Ising model on the two-sublattice bcc lattice, with J₁, J₂′ and J₃

The infinite two-sublattice bcc lattice consists of the integer points (x, y, z) with all three coordinates even (type A) or all odd (type B), with metric R² = x² + y² + z². Each site has a spin σ = ±1, and H = Σ J σᵢσⱼ, counting each pair once, with couplings labelled by symmetry class.

class | R² | example | pairs per site
1 | 3 | (0,0,0) to (1,1,1), A–B | 4
2′ | 4 | (−1,1,1) to (1,1,1), B–B | 3/2
3 | 8 | (0,0,0) to (2,2,0), A–A | 3

Bound the ground-state energy per site, E₀, for (J₁, J₂′, J₃) = (4, 4, 3), (3, −1, 3) and (4, 2, 3).

With spatial averages C = ⟨σᵢσⱼ⟩, the energy per site is E = 4J₁C₁ + (3/2)J₂′C₂′ + 3J₃C₃. An inequality that holds in every state of a small cluster can be averaged over all the cluster's symmetry images. That makes it a linear constraint on these moments in any configuration, periodic or not. Below, a, b, c, … are the values on a cluster's sites, in order, and brackets give the classes of their pairs. Each step adds a constraint that the last optimum violates, and minimizes E again. The steps were picked from a wider search, with the final certificate known.

For (4, 4, 3), E = 16C₁ + 6C₂′ + 9C₃. Term by term, E ≥ −31 at the moments (C₁, C₂′, C₃) = (−1, −1, −1).
On the triangle a (0,0,0), b (2,2,0), c (1,1,1) [ac, bc in class 1; ab in 3], ⟨(a+b+c)²⟩ = 3 + 4C₁ + 2C₃ ≥ 1, as the sum is odd, so L₁ = 1 + 2C₁ + C₃ ≥ 0. It was −2 at the last optimum; now linear programming gives E ≥ −15 at (0, −1, −1).
On the equilateral triangle a (2,0,0), b (0,2,0), c (0,0,2) [all pairs in class 3], (a+b+c)² ≥ 1 gives L₂ = 1 + 3C₃ ≥ 0. It was −2; now E ≥ −43/3 at (−1/3, −1, −1/3).
On (0,0,0), (−1,1,1), (1,1,1) [ab, ac in 1; bc in 2′], (a+b+c)² ≥ 1 gives L₃ = 1 + 2C₁ + C₂′ ≥ 0. It was −2/3; now E ≥ −31/3 at (−1/3, −1/3, −1/3).
On the centred tetrahedron a (0,0,0), b (2,2,0), c (1,1,1), d (2,0,2), e (0,2,2) [ac, bc, cd, ce in 1; ab, ad, ae, bd, be, de in 3], ⟨(a+b+c+d+e)²⟩ = 5 + 8C₁ + 12C₃ ≥ 1, so L₄ = 1 + 2C₁ + 3C₃ ≥ 0. It was −2/3; now E ≥ −9 at (0, −1, −1/3).
The certificate is E + 9 = 5L₃ + 3L₄ + (1 + C₂′), in which no term is negative. From above, a search of periodic cells suggests σ = −1 only at (0,0,0), (1,1,1), (0,0,2), (1,3,3), with periods (2,0,2), (2,0,−2), (0,4,0) (8-site cell). Per cell 16 of 32, 12 of 12 and 16 of 24 pairs are antiparallel, which matches the optimum, so E₀ = −9.
Relative to the ordering energy (a uniformly random configuration’s energy minus this one’s), 9, the gap went 244%, 67%, 59%, 15%, 0, and dropping one constraint reopens it to 56% (L₃) or 15% (L₄). For general couplings the multipliers are 2J₁ − J₃ on L₃, J₃ on L₄ and (3J₂′ + 2J₃ − 4J₁)/2 on (1 + C₂′). Varying J₃ alone, the proof holds for 2 ≤ J₃ ≤ 8.

For (3, −1, 3), E = 12C₁ − (3/2)C₂′ + 9C₃. With L₁ to L₄, E ≥ −15/2 at (−1/2, 1, 0).
The certificate is E + 15/2 = (9/2)L₁ + (3/2)L₄ + (3/2)(1 − C₂′). Take σ = +1 only at (0,0,0), (2,0,0), (0,2,0), with periods (2,2,2), (2,−2,2), (−2,2,2) (8-site cell). Per cell 24 of 32, 0 of 12 and 12 of 24 pairs are antiparallel, which matches the optimum, so E₀ = −15/2.
Relative to the ordering energy, 15/2, dropping one constraint reopens the gap to 40% (L₁) or 13% (L₄). The simpler choice of σ = +1 on type A and σ = −1 on type B has moments (−1, 1, 1), so the certificate's nonzero term is L₄ = 2, and it lies (3/2)·2 = 3 above the lower bound.

For (4, 2, 3), E = 16C₁ + 3C₂′ + 9C₃. With L₁ to L₄, E ≥ −8 at (−1/2, 0, 0).
On a (1,1,−1), b (0,0,0), c (2,0,0), d (0,2,0), e (1,1,1) [ab, ac, ad, be, ce, de in 1; bc, bd in a further class 2, with R² = 4; ae in 2′; cd in 3], ⟨(a+b+c+d+e)²⟩ = 5 + 12C₁ + 2C₂′ + 2C₃ + 4C₂ ≥ 1, so 2 + 6C₁ + C₂′ + C₃ + 2C₂ ≥ 0. On a (2,0,0), b (0,2,0), c (−1,1,1), d (1,1,1), e (0,0,2) [ad, bc, bd, ce, de in 1; cd in 2′; ab, ae, be in 3; ac in a further class 4, with R² = 11], ⟨(a+b+c+d+e)²⟩ = 5 + 10C₁ + 2C₂′ + 6C₃ + 2C₄ ≥ 1, so 2 + 5C₁ + C₂′ + 3C₃ + C₄ ≥ 0. On a (1,1,−1), b (0,−2,0), c (−2,0,0), d (0,0,0), e (1,1,1) [ad, de in 1; bd, cd in 2; ae in 2′; bc in 3; ab, ac, be, ce in 4], ⟨(a−b−c+d+e)²⟩ = 5 + 4C₁ + 2C₂′ + 2C₃ − 4C₂ − 8C₄ ≥ 1, so 2 + 2C₁ + C₂′ + C₃ − 2C₂ − 4C₄ ≥ 0. Adding these three with weights 1, 4 and 1 cancels C₂ and C₄ and leaves 12 + 28C₁ + 6C₂′ + 14C₃ ≥ 0, or L₅ = 6 + 14C₁ + 3C₂′ + 7C₃ ≥ 0. It was −1; now E ≥ −7 at (−1/2, 1/3, 0).
The certificate is E + 7 = (1/2)L₁ + (1/2)L₄ + L₅. Take σ = −1 only where 3y + z ≡ 0, 2 mod 8 (8-site cell). Per cell 24 of 32, 4 of 12 and 12 of 24 pairs are antiparallel, which matches the optimum, so E₀ = −7.
Relative to the ordering energy, 7, the gap went 14%, 0, and dropping one constraint reopens it to 2.0% (L₁), 4.8% (L₄) or 14% (L₅). As C₃ = −(1/2)L₁ + (1/2)L₄, any configuration within ε of E₀ has −ε ≤ C₃ ≤ ε.

The searches whose results were kept took 0.8 s.